Casimir bounds for Fe₇ as a sulfide-bridged vertex-sharing double cubane

Sites 1, 2, 3, 5, 6, 7 are Fe²⁺ (s = 2); site 4 is Fe³⁺ (s = 5/2). H = Σ J Sᵢ·Sⱼ over 12 bonds (model values, cm⁻¹):
J = 250 on 1–4, 2–4, 3–4, 4–5, 4–6, 4–7
J = 150 on 1–2, 1–3, 2–3, 5–6, 5–7, 6–7
Bound E₀, the lowest of its 93,750 energies, by splitting H into solvable pieces.

Bounds are rounded outwards (lower ones down, upper ones up). Gaps, the slack and its shares come from the printed numbers.

If H is a sum of pieces, E₀ is at least the sum of their lowest eigenvalues. S(A) sums the spins on the sites A, so S(A)² = Σ s(s+1) + 2Σ Sᵢ·Sⱼ. Two such spins of sizes a and b, coupled to c (written a ⊗ b → c), have S(A)·S(B) = [c(c+1) − a(a+1) − b(b+1)]/2. Images are under the 72 symmetries generated by (2 3), (6 7), (5 6), (1 2) and (1 5)(2 6)(3 7).

Minimizing each bond, E₀ ≥ −6×150×2×(2 + 1) − 6×250×2×(5/2 + 1) = −15900. That would need S₄·S(1,2,3,5,6,7) = −6×7 = −42, below its minimum −32.5.

A star is a site with some of its neighbours. A linear program shares the couplings among stars:
  175 S₄·S(1,2,3,5,6,7) ≥ −175×(5/2)×(12 + 1) = −5687.5
  75 S₁·S(2,3,4) ≥ −75×2×(13/2 + 1) = −1125; likewise S₂·S(1,3,4), S₃·S(1,2,4), S₅·S(4,6,7), S₆·S(4,5,7) and S₇·S(4,5,6)
Pairs in several pieces get their full J: 2×75 = 150 on 1–2; 175 + 75 = 250 on 1–4 (and pairs equivalent by symmetry). So E₀ ≥ −5687.5 − 6×1125 = −12437.5. No weights do better: ⟨Sᵢ·Sⱼ⟩ = −115/24 on 1–2, 1–3, 2–3, 5–6, 5–7, 6–7; −65/12 on 1–4, 2–4, 3–4, 4–5, 4–6, 4–7 obeys all such inequalities at this energy. But it makes S(1,2,3,4)² = 26.75 + 2×(−3×115/24 − 3×65/12) = −34.5, below its minimum 0.75.

Adding triangles and tetrahedra:
  100 S₄·S(1,2,3,5,6,7) ≥ −100×(5/2)×(12 + 1) = −3250
  75 S(1,2,3,4)² ≥ 75×(1/2)×(3/2) = 56.25; likewise S(4,5,6,7)²
Pairs in several pieces get their full J: 150 + 100 = 250 on 1–4 (and pairs equivalent by symmetry). Subtract the squares' s(s+1) terms, 150×8.75 + 450×6 = 4012.5. So E₀ ≥ −3250 + 2×56.25 − 4012.5 = −7150. Bicliques such as S(1,2)·S(3,4) gain nothing.

S(A)², S(B)² and S(A)·S(B) commute, so mixed pieces are solvable too, bonded or not:
  250 S₄·S(1,2,3,5,6,7) + (525/13) S(1,2,3,5,6,7)² is least at 5/2 ⊗ 7 → 9/2: 250×(−20) + (525/13)×56 = −35600/13
  −(1050/13) S(1,2,3)·S(5,6,7) + (450/13) S(1,2,3)² + (450/13) S(5,6,7)² is least at 6 ⊗ 6 → 12: −(1050/13)×36 + (450/13)×42 + (450/13)×42 = 0
Pairs in several pieces get their full J: 1050/13 + 900/13 = 150 on 1–2; 1050/13 − 1050/13 = 0 on 1–5. Subtract the squares' s(s+1) terms, 450×6 = 2700. So E₀ ≥ −35600/13 − 2700 = −70700/13.

Any state's mean energy bounds E₀ from above. A collinear state with 4 down frustrates 1–2, 1–3, 2–3, 5–6, 5–7, 6–7 and gives −6×1250 + 6×600 = −3900. In a coupled state Sᵢ acts as gᵢS(A) (projection theorem), with g = 1 at first. Joining A to B adds the energy K times the product S(A)·S(B), where K = Σ J gᵢgⱼ over the bonds between them:
  Align S(1,3) to 4: g = 1/2, inner bonds 150×4 = 600.
  Align S(5,7) to 4: g = 1/2, inner bonds 150×4 = 600.
  S(1,3) with S₂, 4 ⊗ 2 → 4: product (20 − 20 − 6)/2 = −3, K = 2×150×(1/2) = 150, energy −450; g scales by (20 − 3)/20 = 17/20 and 3/20.
  S(5,7) with S₆, 4 ⊗ 2 → 4: product (20 − 20 − 6)/2 = −3, K = 2×150×(1/2) = 150, energy −450; g scales by (20 − 3)/20 = 17/20 and 3/20.
  S(1,2,3) with S(5,6,7), 4 ⊗ 4 → 8: product (72 − 20 − 20)/2 = 16, K = 0, energy 0; g scales by 1/2 and 1/2.
  S(1,2,3,5,6,7) with S₄, 8 ⊗ 5/2 → 11/2: product (35.75 − 72 − 8.75)/2 = −22.5, K = 4×250×(17/80) + 2×250×(3/40) = 250, energy −5625.
So E₀ ≤ 2×600 − 2×450 − 5625 = −5325, with S = 11/2.

method | certified E₀ | relative gap to −5325.0
12 bonds | ≥ −15900.0 | 199%
+ 81 stars | ≥ −12437.5 | 134%
+ 10 triangles and tetrahedra | ≥ −7150.0 | 34%
+ 6 bicliques | ≥ −7150.0 | 34%
2 pieces as above | ≥ −5438.5 | 2.1%
SDP, ⟨O†O⟩ ≥ 0 for O linear in the spins (3 moments, <0.1 s) | ≥ −6345.9 | 19%
SDP, O quadratic (19 moments, <0.1 s) | ≥ −5382.2 | 1.1%
collinear | ≤ −3900.0 | 27%
coupled | ≤ −5325.0 | 0
matrix-product state (18 multiplets kept, S = 11/2, 2 s) | ≤ −5324.99 | <0.001%

Uncertified ⟨Sᵢ·Sⱼ⟩, averaged over images, in the matrix-product state (coupled state in brackets): 0.33 (0.33) on 1–2, −3.75 (−3.75) on 1–4. The last split's slack, −5325 + 5438.5 = 113.5, divides among its pieces by how far their means in that state (from unrounded correlations) exceed their minima:
piece | mean | minimum | share with images
−(1050/13) S(1,2,3)·S(5,6,7) + (450/13) S(1,2,3)² + (450/13) S(5,6,7)² | 92.3 | 0 | 81%
250 S₄·S(1,2,3,5,6,7) + (525/13) S(1,2,3,5,6,7)² | −2717.3 | −35600/13 | 19%